A lower bound worked in full for the 1-chlorovinyl radical (H₂CCCl) with C2–Cl at 2.4 Å, (3e, 3o)

The model geometry is planar Cs, with these bond lengths in Å: C1–C2 1.32; C2–Cl 1.67; C1–H1 1.09; C1–H2 1.09. Angles: Cl–C2–C1 135°, H1–C1–C2 122°, H2–C1–C2 120°. Dihedral: H1–C1–C2–Cl 0°. From there C2–Cl is set to 2.4 Å, the pieces moving rigidly. H is the Coulomb Hamiltonian of 3 electrons in the 3 natural orbitals of a ²A′ CASSCF/cc-pVDZ solution, with 14 inner orbitals (11 a′, 3 a″) kept full.

Orbitals (Cs labels; main atomic weights):
1 (a′): σ(C2–Cl); Cl 3p 39%, C2 2p 33%
2 (a′): σ*(C2–Cl); Cl 3p 40%, C2 2p 39%
3 (a′): σ*(C2–Cl); C2 2p 70%, Cl 3p 20%

With E_pq = Σ_σ a†_pσ a_qσ, and leaving out the constant energy of the nuclei and inner orbitals, H = Σ h_pq E_pq + ½ Σ (pq|rs)(E_pq E_rs − δ_qr E_ps). The integrals below, rounded to whole millihartrees (mEh), define this finite model, whose lower bounds say nothing about the continuum. Those not related to them by permutation symmetry are zero.
h₁₁ = −1343, h₂₂ = −1129, h₃₃ = −1026, h₁₂ = −89, h₁₃ = −81, h₂₃ = 26
(11|11) = 461, (22|22) = 425, (33|33) = 480, (11|22) = 411, (11|33) = 436, (22|33) = 407
(12|12) = 123, (13|13) = 80, (23|23) = 92
(11|12) = 45, (11|13) = 50, (11|23) = 1, (12|13) = 46, (12|22) = 52, (12|23) = −88, (12|33) = 52, (13|22) = −2, (13|23) = −28, (13|33) = 65, (22|23) = −26, (23|33) = −36

Enclose its lowest doublet energy E by a trial state and a certificate short enough to check.

Energy bounds are rounded outwards (lower ones down, upper ones up), and floors on eigenvalues and the certificate's constant are rounded down. Gaps come from the printed energies.

The determinant Φ with occupations |210⟩ has E₀ = 2h₁₁ + h₂₂ + (11|11) + 2(11|22) − (12|12) = −2655. These orthogonal functions have its spin:
E₂₁E₃₂Φ, with squared norm 2 and coupling to Φ −h₁₃ − (11|13) + 2(12|23) − (13|22) = −143
E₃₁²Φ/2, with coupling to Φ (13|13) = 80, lies −2h₁₁ + 2h₃₃ − (11|11) + (33|33) − 2(11|22) + 2(22|33) + (12|12) − (23|23) = 676 above it
E₂₁E₃₁Φ, with coupling to Φ (12|13) = 46
E₃₁E₃₂Φ, with coupling to Φ (13|23) = −28
On Φ and these, H − E₀ has the lower triangle [0; −143, 896; 80, 106, 676; 46, −58, −36, 518; −28, 37, −43, 88, 532]. The coefficients 1, 0.16, −0.14, −0.08, 0.04 give E ≤ −2655 − 41.0848/1.0788 ≤ −2693.08. Full CI, which is numerically exact, gives E ≤ −2699.003, so the correlation energy E₀ − E is 44.003 mEh.

On 3 electrons, H is a sum over pairs of K = (h + h′)/2 + v, where h and h′ act on the pair's two electrons and v is their repulsion. A doublet has on average 1.5 singlet and 1.5 triplet pairs. Each costs at least K's lowest eigenvalue for its spin (the D condition). The normalized pair 11 has 2×(−1343)/2 + 461 = −882.0, and 12 has (−1343 − 1129)/2 + 411 ± 123. Here are K's blocks, as rounded lower triangles, each with a floor on its eigenvalues that was proved by exact elimination.
Singlet 11, 12, 13, 22, 23, 33: [−882.0; 0.7, −702.0; 13.4, 60.0, −668.5; 123.0, 10.6, −124.5, −704.0; 65.1, −130.5, −20.5, −18.4, −578.5; 80.0, −39.6, 34.6, 92.0, −32.5, −546.0] ≥ −975.6
Triplet 12, 13, 23: [−948.0; −32.0, −828.5; −45.5, 35.5, −762.5] ≥ −962.9
So E ≥ −1.5×975.6 − 1.5×962.9 ≥ −2907.8, a gap of 475% of the correlation energy.

Holes give the Q condition. The full shell has the Fock elements F₁₁ = −1343 + 461 + 2×411 − 123 + 2×436 − 80 = 609, F₂₂ = −1129 + 425 + 2×411 − 123 + 2×407 − 92 = 717, F₃₃ = −1026 + 480 + 2×436 − 80 + 2×407 − 92 = 968, F₁₂ = 140, F₁₃ = 118 and F₂₃ = −80, and the energy tr(h + F) = −1204. Its 3 holes have −F for h and the same repulsion, and form 1.5 singlet and 1.5 triplet pairs.
Singlet 11, 12, 13, 22, 23, 33: [−148.0; −35.4, −129.0; −12.7, 87.0, −272.5; 123.0, −25.5, −124.5, −292.0; 65.1, −149.0, −46.0, 19.8, −343.5; 80.0, −39.6, 8.5, 92.0, 5.7, −488.0] ≥ −543.9
Triplet 12, 13, 23: [−375.0; −5.0, −432.5; −27.0, 10.0, −527.5] ≥ −533.0
So E ≥ −1204 − 1.5×543.9 − 1.5×533.0 ≥ −2819.4, a gap of 274%.

Subtracting squares first does better. Let γ_pq = ⟨E_pq⟩ and Γ_pq,rs = Σ_στ ⟨a†_pσ a†_qτ a_sτ a_rσ⟩ = Γ_qp,sr = Γ_rs,pq in a real state, so that ⟨H⟩ = Σ h_pq γ_pq + ½ Σ (pr|qs) Γ_pq,rs. ‖B‖² is ⟨B†B⟩ summed over any spin components, and P†_pq = a†_p↑a†_q↓ + a†_q↑a†_p↓ (one term if p = q).
s₁ = ‖P†₁₂ − 0.4P†₁₁ − 0.34P†₂₃ − 0.12P†₃₃‖² = 2.4056 − 1.16γ₁₁ − 1.1156γ₂₂ − 0.13γ₃₃ + 0.8γ₁₂ + 0.68γ₁₃ − 0.0816γ₂₃ + 0.08Γ₁₁,₁₁ + Γ₁₂,₁₂ + Γ₁₂,₂₁ + 0.1156Γ₂₃,₂₃ + 0.1156Γ₂₃,₃₂ + 0.0072Γ₃₃,₃₃ − 0.8Γ₁₁,₁₂ + 0.272Γ₁₁,₂₃ + 0.048Γ₁₁,₃₃ − 0.68Γ₁₂,₂₃ − 0.68Γ₁₂,₃₂ − 0.24Γ₁₂,₃₃ + 0.0816Γ₂₃,₃₃
s₂ = ‖P†₂₂ − 0.85P†₁₃ − 0.47P†₁₂ + 0.14P†₂₃‖² = 2.926 − 0.9434γ₁₁ − 1.2405γ₂₂ − 0.7421γ₃₃ + 1.178γ₁₂ + 0.1316γ₁₃ − 1.079γ₂₃ + 0.2209Γ₁₂,₁₂ + 0.2209Γ₁₂,₂₁ + 0.7225Γ₁₃,₁₃ + 0.7225Γ₁₃,₃₁ + 0.5Γ₂₂,₂₂ + 0.0196Γ₂₃,₂₃ + 0.0196Γ₂₃,₃₂ + 0.799Γ₁₂,₁₃ − 0.94Γ₁₂,₂₂ − 0.1316Γ₁₂,₂₃ + 0.799Γ₁₂,₃₁ − 0.1316Γ₁₂,₃₂ − 1.7Γ₁₃,₂₂ − 0.238Γ₁₃,₂₃ − 0.238Γ₁₃,₃₂ + 0.28Γ₂₂,₂₃
s₃ = ‖P†₁₁ + 0.62P†₂₂ + 0.18P†₃₃ + 0.08P†₂₃‖² = 1.4296 − γ₁₁ − 0.3908γ₂₂ − 0.0388γ₃₃ − 0.128γ₂₃ + 0.5Γ₁₁,₁₁ + 0.1922Γ₂₂,₂₂ + 0.0064Γ₂₃,₂₃ + 0.0064Γ₂₃,₃₂ + 0.0162Γ₃₃,₃₃ + 0.62Γ₁₁,₂₂ + 0.16Γ₁₁,₂₃ + 0.18Γ₁₁,₃₃ + 0.0992Γ₂₂,₂₃ + 0.1116Γ₂₂,₃₃ + 0.0288Γ₂₃,₃₃
s₄ = ‖P†₁₃ − 0.53P†₁₁ − 0.1P†₃₃ − 0.07P†₂₃‖² = 2.3007 − 1.2809γ₁₁ − 0.0049γ₂₂ − 1.0149γ₃₃ + 0.14γ₁₂ + 1.26γ₁₃ − 0.014γ₂₃ + 0.14045Γ₁₁,₁₁ + Γ₁₃,₁₃ + Γ₁₃,₃₁ + 0.0049Γ₂₃,₂₃ + 0.0049Γ₂₃,₃₂ + 0.005Γ₃₃,₃₃ − 1.06Γ₁₁,₁₃ + 0.0742Γ₁₁,₂₃ + 0.053Γ₁₁,₃₃ − 0.14Γ₁₃,₂₃ − 0.14Γ₁₃,₃₂ − 0.2Γ₁₃,₃₃ + 0.014Γ₂₃,₃₃

In ⟨H⟩ − 128.2s₁ − 102.1s₂ − 174.7s₃ − 52.7s₄, these coefficients change:
constant: −2.4056×128.2 − 2.926×102.1 − 1.4296×174.7 − 2.3007×52.7 ≥ −978.15
γ₁₁: −1343 + 1.16×128.2 + 0.9434×102.1 + 174.7 + 1.2809×52.7 ≈ −855.76
γ₂₂: −1129 + 1.1156×128.2 + 1.2405×102.1 + 0.3908×174.7 + 0.0049×52.7 ≈ −790.79
γ₃₃: −1026 + 0.13×128.2 + 0.7421×102.1 + 0.0388×174.7 + 1.0149×52.7 ≈ −873.3
γ₁₂: −178 − 0.8×128.2 − 1.178×102.1 − 0.14×52.7 ≈ −408.21
γ₁₃: −162 − 0.68×128.2 − 0.1316×102.1 − 1.26×52.7 ≈ −329.01
γ₂₃: 52 + 0.0816×128.2 + 1.079×102.1 + 0.128×174.7 + 0.014×52.7 ≈ 195.73
Γ₁₁,₁₁: 230.5 − 0.08×128.2 − 0.5×174.7 − 0.14045×52.7 ≈ 125.49
Γ₁₂,₁₂: 411 − 128.2 − 0.2209×102.1 ≈ 260.25
Γ₁₂,₂₁: 123 − 128.2 − 0.2209×102.1 ≈ −27.75
Γ₁₃,₁₃: 436 − 0.7225×102.1 − 52.7 ≈ 309.53
Γ₁₃,₃₁: 80 − 0.7225×102.1 − 52.7 ≈ −46.47
Γ₂₂,₂₂: 212.5 − 0.5×102.1 − 0.1922×174.7 ≈ 127.87
Γ₂₃,₂₃: 407 − 0.1156×128.2 − 0.0196×102.1 − 0.0064×174.7 − 0.0049×52.7 ≈ 388.8
Γ₂₃,₃₂: 92 − 0.1156×128.2 − 0.0196×102.1 − 0.0064×174.7 − 0.0049×52.7 ≈ 73.8
Γ₃₃,₃₃: 240 − 0.0072×128.2 − 0.0162×174.7 − 0.005×52.7 ≈ 235.98
Γ₁₁,₁₂: 90 + 0.8×128.2 = 192.56
Γ₁₁,₁₃: 100 + 1.06×52.7 ≈ 155.86
Γ₁₁,₂₂: 123 − 0.62×174.7 ≈ 14.69
Γ₁₁,₂₃: 92 − 0.272×128.2 − 0.16×174.7 − 0.0742×52.7 ≈ 25.27
Γ₁₁,₃₃: 80 − 0.048×128.2 − 0.18×174.7 − 0.053×52.7 ≈ 39.61
Γ₁₂,₁₃: 2 − 0.799×102.1 ≈ −79.58
Γ₁₂,₂₂: 104 + 0.94×102.1 ≈ 199.97
Γ₁₂,₂₃: −176 + 0.68×128.2 + 0.1316×102.1 ≈ −75.39
Γ₁₂,₃₁: 92 − 0.799×102.1 ≈ 10.42
Γ₁₂,₃₂: −4 + 0.68×128.2 + 0.1316×102.1 ≈ 96.61
Γ₁₂,₃₃: −56 + 0.24×128.2 ≈ −25.23
Γ₁₃,₂₂: −176 + 1.7×102.1 = −2.43
Γ₁₃,₂₃: 104 + 0.238×102.1 + 0.14×52.7 ≈ 135.68
Γ₁₃,₃₂: −56 + 0.238×102.1 + 0.14×52.7 ≈ −24.32
Γ₁₃,₃₃: 130 + 0.2×52.7 = 140.54
Γ₂₂,₂₃: −52 − 0.28×102.1 − 0.0992×174.7 ≈ −97.92
Γ₂₂,₃₃: 92 − 0.1116×174.7 ≈ 72.5
Γ₂₃,₃₃: −72 − 0.0816×128.2 − 0.0288×174.7 − 0.014×52.7 ≈ −88.23
Sharing each, unrounded, among its equal moments gives new integrals, and a new K.
Singlet 11, 12, 13, 22, 23, 33: [−604.78; −8.16, −590.79; −6.11, 14.35, −601.47; 14.69, −2.92, −1.72, −535.05; 17.87, −71.64, −46.38, −0.04, −369.44; 39.61, −17.84, −16.95, 72.50, 6.81, −401.34] ≥ −613.37
Triplet 12, 13, 23: [−535.28; 3.93, −508.53; −3.75, −22.05, −517.05] ≥ −536.11
So E ≥ −978.15 − 1.5×613.37 − 1.5×536.11 = −2702.37, a gap of 7.7%, and with the short trial state −2702.37 ≤ E ≤ −2693.08.

What each square buys, with the weights optimized afresh each time:
square | E ≥ with those up to it | E ≥ with all but it
s₁ | −2839.3 | −2837.9
s₂ | −2768.8 | −2773.9
s₃ | −2725.6 | −2768.8
s₄ | −2702.3 | −2725.6

A semidefinite program over all squares of aa, a†a† and a†a (DQG) certifies −2700.326 (a gap of 3.0%, in 0.04 s). Adding T1 and T2′, the sums of two squares of cubic operators whose three-electron terms cancel, gives −2699.004 (exact but for rounding).